The equation of state of the t–J model on the zigzag ladder

Spin-½ electrons move on an infinite one-dimensional lattice, and the operators c are projected so that no site is doubly occupied. The bonds are of two types:
  α (first neighbours): j–(j+1), with t = −1, J = 0.4
  β (second neighbours): j–(j+2), with t = −0.3, J = 0.04
Each site has four bonds.

  H = Σ_bonds [−t T_ij + J(S_i·S_j − (1/4) n_i n_j)],

with T_ij = Σ_σ (c†_iσ c_jσ + h.c.), n_i = n_i↑ + n_i↓ and S_i the spin at i. Let e(n) be the ground-state energy per site at n electrons per site. What do bounds on it prove about the chemical potential, the charge gap at n = 1/2 and phase separation?

Bounds are rounded outwards (lower ones down, upper ones up), and the lines' intercepts down; a tiny safety margin can shift even round values. Percentages come from the printed numbers.

Lower bounds come from Anderson's argument. In a symmetry-averaged state equivalent terms have equal means, so one cell of H − μ Σ n_i has the same mean as any cluster operator h with the same total coefficient for each type of term. That mean is at least the lowest level of h over all particle numbers. The coefficients are optimized on the sites 0 1 2 3 4, and then on 0 1 2 3 4 5 6 7 8 9, there with T_ij and S_i·S_j allowed on further pairs, in 11 s a point. Upper bounds are from matrix-product states of bond dimension up to 56. The gap between the two is given relative to the energy that the upper bound gains over uncorrelated sites, filled at random.

At n = 1/2, with sites numbered from 1 as listed, the coefficients on five sites, at μ = −0.75, round to
  h = 0.33(T_12 + T_45)/2 + 0.67(T_23 + T_34)/2 + 0.15(T_13 + T_35)/2 + 0.15 T_24 + 0.2(S_1·S_2 + S_4·S_5)/2 + 0.2(S_2·S_3 + S_3·S_4)/2 + 0.03(S_1·S_3 + S_3·S_5)/2 + 0.01 S_2·S_4 − 0.05(n_1 n_2 + n_4 n_5)/2 − 0.05(n_2 n_3 + n_3 n_4)/2 − 0.01(n_1 n_3 + n_3 n_5)/2 + 0.08(n_1 + n_5)/2 + 0.37(n_2 + n_4)/2 + 0.3 n_3.
With 0, 1, 2, … electrons the lowest levels are about 0.00, −0.17, −0.292, −0.291, −0.19, 0.46. The proved minimum gives e ≥ −0.2925 − 0.75 × 0.5 = −0.6675. A separate certificate, not shown, has less rounded coefficients, and its own minimum over all particle numbers gives −0.6667.

The table's other lower bounds, including all those on 10 sites, come from separate certificates that are not shown. Unless stated otherwise, what follows uses the better lower bound in each row. Each certificate holds at every density, as a line of slope μ below e(n).
n | lower bound, 5 sites | lower bound, 10 sites | upper bound | uncorrelated sites | gap | the better bound's line
1/5 | −0.2868 | −0.2866 | −0.2845 | −0.0044 | 0.75% | −0.006 − 1.403n
1/4 | −0.3584 | −0.3566 | −0.3547 | −0.0069 | 0.55% | −0.0066 − 1.4n
1/3 | −0.4779 | −0.4715 | −0.4686 | −0.0122 | 0.64% | −0.0305 − 1.323n
2/5 | −0.5731 | −0.5556 | −0.5493 | −0.0176 | 1.2% | −0.1 − 1.139n
1/2 | −0.6667 | −0.6473 | −0.6366 | −0.0275 | 1.8% | −0.3003 − 0.694n
3/5 | −0.7214 | −0.6756 | −0.6615 | −0.0396 | 2.3% | −0.7134 + 0.063n
2/3 | −0.6775 | −0.6473 | −0.6354 | −0.0489 | 2.0% | −1.03 + 0.574n
3/4 | −0.6029 | −0.5783 | −0.5695 | −0.0619 | 1.7% | −1.3178 + 0.986n
4/5 | −0.5492 | −0.5269 | −0.5190 | −0.0704 | 1.8% | −1.4037 + 1.096n
Exactly, e(0) = 0.

Since e is convex, its slopes on either side of n lie between those of any chords to a lower and a higher density. The best chords give:
  n = 1/5: μ ≥ (−0.2866 − 0)/0.2 ≥ −1.44 and μ ≤ (−0.4686 + 0.2866)/(2/15) ≤ −1.36
  n = 1/4: μ ≥ (−0.3566 − 0)/0.25 ≥ −1.43 and μ ≤ (−0.4686 + 0.3566)/(1/12) ≤ −1.34
  n = 1/3: μ ≥ (−0.4715 + 0.3547)/(1/12) ≥ −1.41 and μ ≤ (−0.5493 + 0.4715)/(1/15) ≤ −1.16
  n = 2/5: μ ≥ (−0.5556 + 0.4686)/(1/15) ≥ −1.31 and μ ≤ (−0.6366 + 0.5556)/0.1 ≤ −0.81
  n = 1/2: μ ≥ (−0.6473 + 0.5493)/0.1 ≥ −0.98 and μ ≤ (−0.6615 + 0.6473)/0.1 ≤ −0.14
  n = 3/5: μ ≥ (−0.6756 + 0.6366)/0.1 ≥ −0.39 and μ ≤ (−0.6354 + 0.6756)/(1/15) ≤ 0.61
  n = 2/3: μ ≥ (−0.6473 + 0.6615)/(1/15) ≥ 0.21 and μ ≤ (−0.5695 + 0.6473)/(1/12) ≤ 0.94
  n = 3/4: μ ≥ (−0.5783 + 0.6354)/(1/12) ≥ 0.68 and μ ≤ (−0.5190 + 0.5783)/0.05 ≤ 1.19
  n = 4/5: μ ≥ (−0.5269 + 0.5695)/0.05 ≥ 0.85
The charge gap at n = 1/2, the jump of the slope, is at most −0.14 + 0.98 = 0.84. Chords cannot show that it is positive.

If two densities coexist, e is linear between them. That rules out these pairs, and any that enclose them:
  0 and 1/3: mixed with weights 2/5 and 3/5, they have energy at least −0.2829, but e(1/5) ≤ −0.2845;
  1/4 and 2/5: mixed with weights 4/9 and 5/9, they have energy at least −0.4672, but e(1/3) ≤ −0.4686;
  1/3 and 1/2: mixed with weights 3/5 and 2/5, they have energy at least −0.5419, but e(2/5) ≤ −0.5493;
  2/5 and 3/5: mixed with weights 1/2 and 1/2, they have energy at least −0.6156, but e(1/2) ≤ −0.6366;
  1/2 and 2/3: mixed with weights 2/5 and 3/5, they have energy at least −0.6473, but e(3/5) ≤ −0.6615;
  3/5 and 3/4: mixed with weights 5/9 and 4/9, they have energy at least −0.6324, but e(2/3) ≤ −0.6354.

At a given μ the density minimizes e − μn. A line a + sn and a trial value Φ of e − μn then require a + (s − μ)n ≤ Φ.
  At μ = −0.9 the state with n = 2/5 reaches −0.1893, so n ≥ (−0.1893 + 0.0305)/(−1.323 + 0.9) ≥ 0.37 and n ≤ (−0.1893 + 0.3003)/(−0.694 + 0.9) ≤ 0.54.
  At μ = −0.4 the state with n = 1/2 reaches −0.4366, so n ≥ (−0.4366 + 0.3003)/(−0.694 + 0.4) ≥ 0.46 and n ≤ (−0.4366 + 0.7134)/(0.063 + 0.4) ≤ 0.60.
  At μ = 0.1 the state with n = 3/5 reaches −0.7215, so n ≥ (−0.7215 + 0.3003)/(−0.694 − 0.1) ≥ 0.53 and n ≤ (−0.7215 + 1.0300)/(0.574 − 0.1) ≤ 0.66.
  At μ = 0.6 the state with n = 2/3 reaches −1.0354, so n ≥ (−1.0354 + 0.7134)/(0.063 − 0.6) ≥ 0.59 and n ≤ (−1.0354 + 1.3178)/(0.986 − 0.6) ≤ 0.74.